Is the ground state in a magnetic field rotationally symmetric?

(a) A particle in the plane has H = −∇² − BL + B²r²/4 + v, with L its angular momentum, B = 4 and v = r/4 + 1/r. Let E(m) be its lowest energy with L = m. Without a field the ground state has m = 0. Prove or refute that it still has.
(b) As in (a), with v = r/2 + 1/r.

Bounds are rounded outwards (lower ones down, upper ones up). Differences and percentages come from the rounded numbers as printed.

(a) For ψ = rᵐe^(imθ)f(r) with m ≥ 0, f is a radial function in 2m + 2 dimensions with V = v + B²r²/4 − mB, and E(−m) = E(m) + 2mB.

For m = 5, V = 4r² + r/4 − 20 + 1/r. The state f = e^(−a²r²/2) has ⟨rⁿ⁺²⟩/⟨rⁿ⟩ = (n + 12)/(2a²) and ⟨r⟩ = 693√π/(512a), and kinetic energy 6a². So ⟨H⟩ = 6a² + 24/a² + 693√π/(2048a) − 20 + 63√π·a/256, which has a minimum near a = 1.41, and a = 3/2 gives E(5) ≤ 27/2 + 32/3 + 231√π/1024 − 20 + 189√π/512 < 5.23.

For m = 0, V = 4r² + r/4 + 1/r. For real W(r), integrating ‖ψ′ + Wψ‖² by parts gives H = A†A + U, with A = d/dr + W and U = V + div W − W², where div W = W′ + W/r (it is enough to treat ψ that vanish near r = 0). As A†A ≥ 0, E(0) ≥ inf U, and a number lies under U if the difference can be written with no negative term. With W = ar, U = (4 − a²)r² + r/4 + 2a + 1/r, and inf U is largest near a = 1.74. For W = 3r/2,
  div W = 3 and W² = 9r²/4
  U = 7r²/4 + r/4 + 3 + 1/r
  r(U − 27/5) = 7r³/4 + r²/4 − 12r/5 + 1 = (r − 2/3)²(7r/4 + 119/60) + (3/5)(r − 4/9)² ≥ 0
so E(0) ≥ 27/5 = 5.4.

So the claim is false. Uncertified, the levels for m = 0 to 5 are 6.394, 5.466, 5.228, 5.124, 5.070 and 5.041. The proved E(0) − E(5) ≥ 5.4 − 5.23 = 0.17 is 13% of the numerical difference.

(b) For m = 4, V = 4r² + r/2 − 16 + 1/r. The state f = e^(−a²r²/2) has ⟨rⁿ⁺²⟩/⟨rⁿ⟩ = (n + 10)/(2a²) and ⟨r⟩ = 315√π/(256a), and kinetic energy 5a². So ⟨H⟩ = 5a² + 20/a² + 315√π/(512a) − 16 + 35√π·a/128, which has a minimum near a = 1.42, and a = 3/2 gives E(4) ≤ 45/4 + 80/9 + 105√π/256 − 16 + 105√π/256 < 5.593.

For m = 0, V = 4r² + r/2 + 1/r. With W = ar, U = (4 − a²)r² + r/2 + 2a + 1/r, and inf U is largest near a = 1.78. For W = 5r/3,
  div W = 10/3 and W² = 25r²/9
  U = 11r²/9 + r/2 + 10/3 + 1/r
  r(U − 17/3) = 11r³/9 + r²/2 − 7r/3 + 1 = (r − 2/3)²(11r/9 + 1601/756) + (1/84)(r − 20/9)² ≥ 0
so E(0) ≥ 17/3 > 5.666.

So the claim is false. Uncertified, the levels for m = 0 to 5 are 6.5745, 5.7078, 5.5249, 5.4682, 5.4563 and 5.4647. The proved E(0) − E(4) ≥ 5.666 − 5.593 = 0.073 is 6.5% of the numerical difference.